Li²⁺ in a spherical cavity with a screening cloud: local-energy bounds

In atomic units, H = −½∇² − 3/r + 3 − r² acts in the 3D continuum region r < 1, with ψ = 0 at r = 1. The terms after the first two are the potential of a uniform cloud of charge −2 that fills the ball. Bound E, the lowest level with ℓ = 1, from both sides. Levels are counted within that sector.

Bounds, including intermediate ones, are rounded outwards (lower ones down, upper ones up). Gaps and shortfalls come from the printed numbers.

The terms 3 − r² are at least 2. Removing the wall at r = 1 lowers every level, to the Coulomb level n = 1 + 1 = 2, so E ≥ −3²/(2·2²) + 2 = 0.8750. A share 0.33 of the kinetic energy holds −3/r above its level n = 2, −1.125/0.33. The other 0.67 sees the empty cavity, whose lowest level exceeds 10.09, so E ≥ 0.67·10.09 − 1.125/0.33 + 2 ≥ 5.351. The tangent 3/r ≤ (5/8)/r² + 18/5 turns the empty cavity's Bessel order 3/2 into 1. That function's first positive zero exceeds 3.831, so E ≥ 3.831²/2 − 18/5 + 2 ≥ 5.738.

Put r = x and write the radial function as r f(x). On 0 < x < 1,
  Hf = [−x f″ − 4f′ − (6 − 6x + 2x³)f]/(2x).
The boundary condition is f(1) = 0. If f > 0 inside, E lies between the extremes of the local energy e = Hf/f (Barta). For e to stay finite, f needs f′(0) = −(3/2)f(0) (the cusp) and f″(1) = −4f′(1).

For f = a₀ + a₁x + a₂x² + a₃x³ that means 3a₀ + 2a₁ = 0, a₀ + a₁ + a₂ + a₃ = 0 and 2a₁ + 5a₂ + 9a₃ = 0, so f = 8 − 12x + 3x² + x³ = (1 − x)(8 − 4x − x²). Then e = (45 − 9x − 11x² + 4x³ + x⁴)/(8 − 4x − x²), which is least at x = 0 and greatest at x = 1, so 5.625 ≤ E ≤ 10.

Degree 4 allows:
  f = (1 − x)(40 − 20x − 15x² + 8x³) = 40 − 60x + 5x² + 23x³ − 8x⁴,
  f′ = −60 + 10x + 69x² − 32x³,
  f″ = 10 + 138x − 96x²,
  2x·Hf = 550x − 804x² + 36x³ + 306x⁴ − 58x⁵ − 46x⁶ + 16x⁷,
  e = (275 − 127x − 109x² + 44x³ + 15x⁴ − 8x⁵)/(40 − 20x − 15x² + 8x³).
Expand both polynomials in x^j(1 − x)^(5 − j):
j | numerator | denominator | ratio
0 | 275 | 40 | 6.875
1 | 1248 | 180 | 6.933
2 | 2133 | 305 | 6.993
3 | 1705 | 243 | 7.016
4 | 643 | 91 | 7.066
5 | 90 | 13 | 6.923
The denominators are positive, so f has no other zero and e is a weighted mean of the ratios. Rows 0 and 4 prove 6.875 ≤ E ≤ 7.066. Subdivision sharpens that to 6.875 ≤ E ≤ 7.015, with e least at x = 0.

Degree 5 does better:
  f = (1 − x)(102 − 51x − 41x² + 25x³ − 2x⁴) = 102 − 153x + 10x² + 66x³ − 27x⁴ + 2x⁵,
  f′ = −153 + 20x + 198x² − 108x³ + 10x⁴,
  f″ = 20 + 396x − 324x² + 40x³,
  2x·Hf = 1430x − 2166x² + 216x³ + 784x⁴ − 194x⁵ − 120x⁶ + 54x⁷ − 4x⁸,
  e = (715 − 368x − 260x² + 132x³ + 35x⁴ − 25x⁵ + 2x⁶)/(102 − 51x − 41x² + 25x³ − 2x⁴).
Expand both polynomials in x^j(1 − x)^(6 − j):
j | numerator | denominator | ratio
0 | 715 | 102 | 7.0098
1 | 3922 | 561 | 6.9911
2 | 8625 | 1234 | 6.9895
3 | 9712 | 1391 | 6.9820
4 | 5916 | 847 | 6.9847
5 | 1851 | 264 | 7.0114
6 | 231 | 33 | 7.0000
Rows 3 and 5 prove 6.9820 ≤ E ≤ 7.0114. Subdivision sharpens that to 6.9882 ≤ E ≤ 7.0099, with e least near x = 0.51.

The next level in the sector is Δ ≈ 18.3 higher. Polynomials fitted to flatten e about a numerical solution's energy, checked exactly, give:
degree | lower | upper | gap/Δ | seconds
5 | 6.984 | 6.998 | 7.7e-4 | 0.008
7 | 6.9905 | 6.9917 | 6.6e-5 | 0.01
9 | 6.9910968 | 6.9911050 | 4.5e-7 | 0.04

At E ≈ 6.991 the eigenfunction's series begins 1 − 1.5x + 0.102x² + 0.631x³ − 0.236x⁴ − 0.0156x⁵, and f/102 begins 1 − 1.5x + 0.0980x² + 0.647x³ − 0.265x⁴ + 0.0196x⁵. The printed f of degree 5 has ⟨r⟩ ≈ 0.5616, against 0.5616 for the eigenfunction (both uncertified). Its bounds are 0.0012 Δ apart, while its mean energy is only 1.8e-8 Δ above E (from unrounded values). The comparison bounds fall short of the best upper bound by 0.33 Δ (free atom), 0.090 Δ (shared kinetic energy) and 0.068 Δ (inverse-square tangent).

Local-energy bounds on the same level with ∂ψ/∂r = −σψ at r = 1:
σ | lower | upper
0 | 0.493 | 0.494
1 | 1.915 | 1.916
10 | 5.601 | 5.602
∞ (ψ = 0) | 6.991 | 6.992